How a Zeeman field on C2 polarizes the rest of pyrylium

Pyrylium, C₅H₅O⁺, is the planar ring O–CH–CH–CH–CH–CH, numbered 1 to 6 in that order. The ring atoms lie on a circle in the yz plane, with z pointing from its centre to O1 and numbers increasing from +z towards +y, and outside bonds are radial. Its bonds, and their symmetric copies, are O1–C2 = 1.32, C2–C3 = 1.38, C3–C4 = 1.40 and C–H = 1.09 Å. Ĥ is the Coulomb Hamiltonian of 6 π electrons (36 more are frozen) in 6 orbitals: π₁² π₂² π₃² of Hartree–Fock (RHF) in cc-pVDZ, and the 3 virtual π combinations closest to the STO-3G space. Its rounded integrals define a finite-basis problem, not the continuum one. Energies are in Eh, with totals counted from E(RHF) = −266.866 Eh. The Fock levels are π₁ −0.881 (66% on O1), π₂ −0.646 (35% on C4), π₃ −0.579 (26% each on C2 and C6), π₄ −0.086 (37% on C4), π₅ 0.007 (26% each on C3 and C5) and π₆ 0.197 (27% on C4). Percentages are uncertified weights of orbitals on atoms and, below, of vectors in excitations i → a of the RHF determinant (only the largest are listed).

ψ is the lowest of 95 ¹A₁ states (in C₂v), with energy E₀. Let O_b be the π spin S_z on atom b, in Löwdin-orthogonalized projections of the valence STO-3G functions. Adding −εO_a to Ĥ, where a is C2, changes ⟨O_b⟩ by εR_b to first order. Bound R_b, first when b is C3. Bounds are rounded outwards. Widths are taken from the printed bounds; other table entries, intermediate steps and diagnostics use unrounded values.

As an exception, the self-response's ratio to the uncoupled one comes from the printed numbers. Its range is rounded outwards.

R_b = 2⟨f|K⁻¹|g⟩, where K = Ĥ − E₀, and f and g are O_aψ and O_bψ, both triplets. An untimed diagonalization, then verified, supplies ψ and the gap in K ⪰ Δ for each symmetry in which f has a part:
symmetry | states | lowest state | Δ | f consists of | ‖f‖ | ‖g‖ | ⟨f, g⟩
³A₁ | 93 | 41% π₂ → π₄ | 0.219 | 53% π₃ → π₅ and 26% π₁ → π₄ | 0.2746 | 0.2867 | −0.0525
³B₂ | 96 | 91% π₃ → π₄ | 0.200 | 44% π₃ → π₄ and 24% π₁ → π₅ | 0.2771 | 0.2684 | −0.0358

For any x and y, with residuals r = f − Kx and s = g − Ky, J = ⟨f, y⟩ + ⟨x, s⟩ is off by ⟨r|K⁻¹|s⟩. As ‖2K⁻¹ − 1/Δ‖ ≤ 1/Δ, R_b lies in 2J + (⟨r, s⟩ ± ‖r‖‖s‖)/Δ, summed over symmetries (Barnsley–Robinson). With x = y = 0 this is (−0.05254 ± 0.2746×0.2867)/0.219 + (−0.03581 ± 0.2771×0.2684)/0.200 ≈ [−1.16, 0.32]. Taking x = f/ω, with f's mean excitation energy ω = 0.289 and 0.285, and y likewise, gives −0.6268 + (−0.009101 ± 0.1268×0.1252)/0.219 + (−0.003796 ± 0.1321×0.06535)/0.200 ≈ [−0.81, −0.57]. Later rows make J stationary in larger spaces: the span of O_cψ over all atoms c, or excitations of the determinant. Widths are relative to the uncertified R_b = −0.678.
x and y | dimension | ms | 2J | centre shift | ± | R_b | relative width | R_a
x = y = 0 | 0 | 1 | 0 | −0.419 | 0.732 | [−1.16, 0.32] | 218% | [0.00, 1.46]
x ∝ f, y ∝ g | 2 | 1 | −0.627 | −0.061 | 0.116 | [−0.81, −0.57] | 35% | [1.05, 1.39]
span of all O_cψ | 5 | 2 | −0.622 | −0.065 | 0.101 | [−0.79, −0.58] | 31% | [1.09, 1.38]
singles | 9 | 1 | −0.564 | −0.265 | 0.484 | [−1.32, −0.34] | 145% | [0.96, 1.97]
up to doubles | 54 | 1 | −0.566 | −0.276 | 0.412 | [−1.26, −0.43] | 122% | [1.04, 1.88]
up to triples | 135 | 2 | −0.6753 | −0.0121 | 0.0249 | [−0.713, −0.662] | 7.5% | [1.200, 1.249]
up to quadruples | 180 | 2 | −0.6765 | −0.0078 | 0.0097 | [−0.694, −0.674] | 2.9% | [1.204, 1.223]

The 5 vectors made from the correlated ψ give an interval 4.0 times narrower than the 54 excitations of the determinant.

For all atoms, beside the uncertified sum over uncoupled RHF orbitals:
b | bonds from C2 | ⟨f, g⟩ | uncoupled | x ∝ f, y ∝ g | span of all O_cψ | up to quadruples | first of all the trial spaces to fix the sign
C2 | 0 | 0.1522 | 0.371 | [1.05, 1.39] | [1.09, 1.38] | [1.204, 1.223] | x ∝ f, y ∝ g
O1 | 1 | −0.0488 | −0.074 | [−0.38, −0.23] | [−0.37, −0.24] | [−0.305, −0.289] | x ∝ f, y ∝ g
C3 | 1 | −0.0883 | −0.184 | [−0.81, −0.57] | [−0.79, −0.58] | [−0.694, −0.674] | x ∝ f, y ∝ g
C4 | 2 | 0.0031 | −0.029 | [−0.03, 0.16] | [−0.02, 0.14] | [0.057, 0.076] | up to triples
C6 | 2 | −0.0014 | −0.033 | [−0.20, 0.13] | [−0.19, 0.11] | [−0.042, −0.023] | up to triples
C5 | 3 | −0.0167 | −0.052 | [−0.37, −0.13] | [−0.37, −0.16] | [−0.276, −0.256] | x ∝ f, y ∝ g

Alternation of the sign with the number of bonds provably fails at C6. The uncoupled estimate has the wrong sign at C4. By the best bounds on R_a, the self-response is 3.24 to 3.30 times the uncoupled one.